Quantum Max Cut on a graph with 5 vertices and 5 edges, with weights

On 5 qubits, hᵢⱼ = (1 − SWAPᵢⱼ)/2 projects on a singlet. Bound the top eigenvalue λ of Σ w hᵢⱼ over the 5 edges:
w = 3 on 2–3
w = 1 on 1–2, 3–4, 3–5, 4–5

Bounds are rounded outwards (lower ones down, upper ones up). Percentages come from the printed bounds, and the share of λ that the matching achieves is rounded down.

Any state's score bounds λ from below. A maximum cut, {1,3,5} | {2,4}, misses 3–5, and scores 6/2 as a product state. Singlets on the matching 2–3, 4–5 leave 1/4 on the other edges, and score 4 + 3/4 = 4.75.

From above, a star of d edges has Σh ≤ (d+1)/2, so the positive parts of 2⟨h⟩ − 1 form a fractional matching. Its dual, yᵢ + yⱼ ≥ w with y = 2 on {3} and 1 on {2,5} (0 elsewhere), gives λ ≤ (7 + 4)/2 = 5.5.

Squares of Hermitian operators are nonnegative, and expand by h² = h and {hᵢⱼ, hᵢₖ} = (hᵢⱼ + hᵢₖ − hⱼₖ)/2.
  (9 − 2h₁₂ − 8h₂₃)² = 81 − 24h₁₂ − 72h₂₃ − 8h₁₃, weight 1
  (3 − 2(h₃₄ + h₃₅ + h₄₅))² = 9 − 6(h₃₄ + h₃₅ + h₄₅), weight 4
The weighted sum is ≥ 0, with constant 81 + 4×9 = 117. Dropping non-edges, each coefficient of −h should reach 24w:
  1–2: 24
  2–3: 72
  3–4, 3–5: 4×6 = 24
  4–5: 4×6 = 24
So λ ≤ 117/24 = 4.875.

Diagonalization certifies 4.82287 ≤ λ ≤ 4.82288. Measured from the lower end, the stars are 14% off and these squares 1.1%. At level k of a hierarchy, a semidefinite program finds the best sum of squares of degree-k polynomials in Paulis or swaps:
  Pauli level 1 (7 moments): λ ≤ 5.8751, 22% off
  swap level 1 (16 moments): λ ≤ 4.82288, <0.001% off
  Pauli level 2 (16 moments): λ ≤ 4.82288, <0.001% off
  swap level 2 (16 moments): λ ≤ 4.82288, <0.001% off

Total spin 5/2 scores 0. For each lower total spin S, the top eigenvalue, and its bound from swap level 1 with ⟨hS²⟩ = S(S+1)⟨h⟩ imposed:
  S = 3/2, irrep [4,1], dimension 5 − 1 = 4: x/2 ≈ 3.888, where x³ − 11x² + 27x − 15 = 0; bound 3.888
  S = 1/2, irrep [3,2], dimension 10 − 5 = 5: x/2 ≈ 4.823, where x² − 14x + 42 = 0; bound 4.823
Only S = 1/2 has a bound reaching λ.

By the printed squares alone, the matching achieves 4.75/4.875 ≥ 97.4% of λ.